Weighted Anderson clusters for a spin-½ Heisenberg strip with six sites, one triangle and one pendant spin per cell

Each cell n ∈ ℤ has spins aₙ, bₙ, cₙ, dₙ, fₙ and gₙ of length ½ (ħ = 1), and

H = Σₙ [0.75 (aₙ·bₙ + bₙ·cₙ + cₙ·dₙ + dₙ·fₙ + gₙ·aₙ₊₁) + aₙ·cₙ + dₙ·gₙ].

Bound the ground-state energy per cell, e, by sharing each coupling among its copies in a finite cluster, equally and then optimally.

Gaps come from the printed, rounded bounds.

If the translates of K add up to H, then e is at least K's lowest level. All bounds are verified and rounded outwards. On the consecutive sites c₁, d₁, f₁, g₁, a₂, b₂, c₂ (written c₁…c₂), equal shares give

K = (3/4) (a₂·b₂ + b₂·c₂ + c₁·d₁ + d₁·f₁ + g₁·a₂) + a₂·c₂ + d₁·g₁.

The sectors of K begin at −2.0474 for total spin ½ (14 multiplets), −1.893 for 3/2 (14), −0.434 for 5/2 (6) and 1.4375 for 7/2 (1). So e ≥ −2.048.

On c₁…d₂, equal shares give

K = (3/4) (a₂·b₂ + b₂·c₂ + d₁·f₁ + g₁·a₂) + a₂·c₂ + (3/8) (c₁·d₁ + c₂·d₂) + d₁·g₁.

The sectors of K begin at −1.995 for total spin 0 (14 multiplets), −2.0115 for 1 (28), −1.761 for 2 (20), −0.402 for 3 (7) and 1.4375 for 4 (1). So e ≥ −2.012.

The lowest multiplet has ⟨c₁·d₁⟩ = −0.24 and ⟨c₂·d₂⟩ = −0.51. To first order, moving part of a positive coupling to a copy with a higher mean raises the level. Optimizing and rounding gives

K = 0.75 a₂·b₂ + a₂·c₂ + 0.75 b₂·c₂ + 0.5 c₁·d₁ + 0.25 c₂·d₂ + 0.75 d₁·f₁ + d₁·g₁ + 0.75 g₁·a₂.

The sectors of K begin at −1.993 for total spin 0, −1.990 for 1, −1.791 for 2, −0.402 for 3 and 1.4375 for 4. So e ≥ −1.993. This cluster's −1.992 in the table below uses the shares before rounding.

Matrix-product states of bond dimension χ give e ≤ −1.861 (χ = 2), −1.943 (χ = 4), −1.9572 (χ = 8) and −1.9575 (χ = 16 to 48). For 13 of the 38 clusters tried, picked by their results, the table has the lower bound with equal shares, that level's total spin, and the bound with optimized shares. A gap is the distance to −1.9575 as a fraction of |e| ≈ 1.9575.

cluster | spins | states | equal shares | total spin | gap | optimized | gap | time
c₁…c₂ | 7 | 128 | −2.048 | ½ | 4.6% | −2.048 | 4.6% | 0.02 s
c₁…d₂ | 8 | 256 | −2.012 | 1 | 2.8% | −1.992 | 1.8% | 0.04 s
a₁…c₂ | 9 | 512 | −2.061 | ½ | 5.3% | −1.972 | 0.74% | 0.05 s
a₁…d₂ | 10 | 1024 | −2.105 | 1 | 7.5% | −1.9662 | 0.44% | 0.1 s
b₁…f₂ | 10 | 1024 | −2.293 | 1 | 17% | −1.992 | 1.8% | 0.1 s
c₁…g₂ | 10 | 1024 | −2.043 | 1 | 4.4% | −1.977 | 1.0% | 0.1 s
d₁…a₃ | 10 | 1024 | −2.031 | 1 | 3.8% | −1.983 | 1.3% | 0.1 s
f₁…b₃ | 10 | 1024 | −2.253 | degenerate | 15% | −2.009 | 2.6% | 0.08 s
g₁…c₃ | 10 | 1024 | −2.041 | 0 | 4.3% | −1.971 | 0.69% | 0.1 s
a₁…f₂ | 11 | 2048 | −2.094 | ½ | 7.0% | −1.9661 | 0.44% | 0.2 s
a₁…g₂ | 12 | 4096 | −2.083 | 1 | 6.4% | −1.9657 | 0.42% | 0.4 s
c₁…c₃ | 13 | 8192 | −2.003 | ½ | 2.3% | −1.9637 | 0.32% | 0.4 s
g₁…a₄ | 14 | 16384 | −2.000 | 0 | 2.2% | −1.9630 | 0.28% | 1 s

So −1.9630 ≤ e ≤ −1.9575. The lower bound comes from the row g₁…a₄, by a separate certificate that is not printed. Optimized, c₁…d₂ already beats the −2.000 of 14 spins with equal shares. The cluster f₁…b₃, which cuts d₁·f₁, d₁·g₁ on the left and a₃·c₃, b₃·c₃ on the right, leaves an optimized gap of 0.0515, which is 5.9 times the 0.0087 of a₁…d₂, which cuts g₀·a₁ on the left and d₂·f₂, d₂·g₂ on the right. On a₁…f₂ optimizing gains 0.1279. With the rest kept equal, reweighting aₙ·bₙ, bₙ·cₙ, cₙ·dₙ and dₙ·fₙ alone recovers over 99.9% of the unrounded gain; aₙ·cₙ alone, 25% (separate gains need not add up).

On g₁…a₄, the rounded shares below, listed from left to right, prove e ≥ −1.9641. This cluster's −1.9630 in the table above uses the shares before rounding. At the optimum, some state of the lowest level gives all copies of a term one mean. The means are uncertified.

term | copies' means at equal shares | new shares | common mean at the optimum | trial state
aₙ·bₙ | 0.12, 0.19 | 0.39, 0.36 | 0.122 | 0.113
aₙ·cₙ | −0.20, −0.32 | 0.45, 0.55 | −0.238 | −0.185
bₙ·cₙ | −0.63, −0.57 | 0.45, 0.3 | −0.585 | −0.632
cₙ·dₙ | −0.23, −0.21 | 0.56, 0.19 | −0.240 | −0.234
dₙ·fₙ | −0.51, −0.54 | 0.6, 0.15 | −0.548 | −0.560
dₙ·gₙ | −0.42, −0.39 | 0.87, 0.13 | −0.350 | −0.338
gₙ·aₙ₊₁ | −0.70, −0.50, −0.58 | 0, 0.72, 0.03 | −0.582 | −0.600

With coupling J on aₙ·bₙ, bₙ·cₙ, cₙ·dₙ, dₙ·fₙ and gₙ·aₙ₊₁, the cluster c₁…d₂ has these rounded best shares. The upper bounds use χ ≤ 16.

J | equal-share bound | shares of cₙ·dₙ | e ≥ | e ≤
0.375 | −1.582 | 0.1875, 0.1875 | −1.582 | −1.564
1.125 | −2.823 | 0.75, 0.375 | −2.807 | −2.781
1.5 | −3.713 | 0.9, 0.6 | −3.699 | −3.673
2.25 | −5.545 | 4/3, 11/12 | −5.532 | −5.505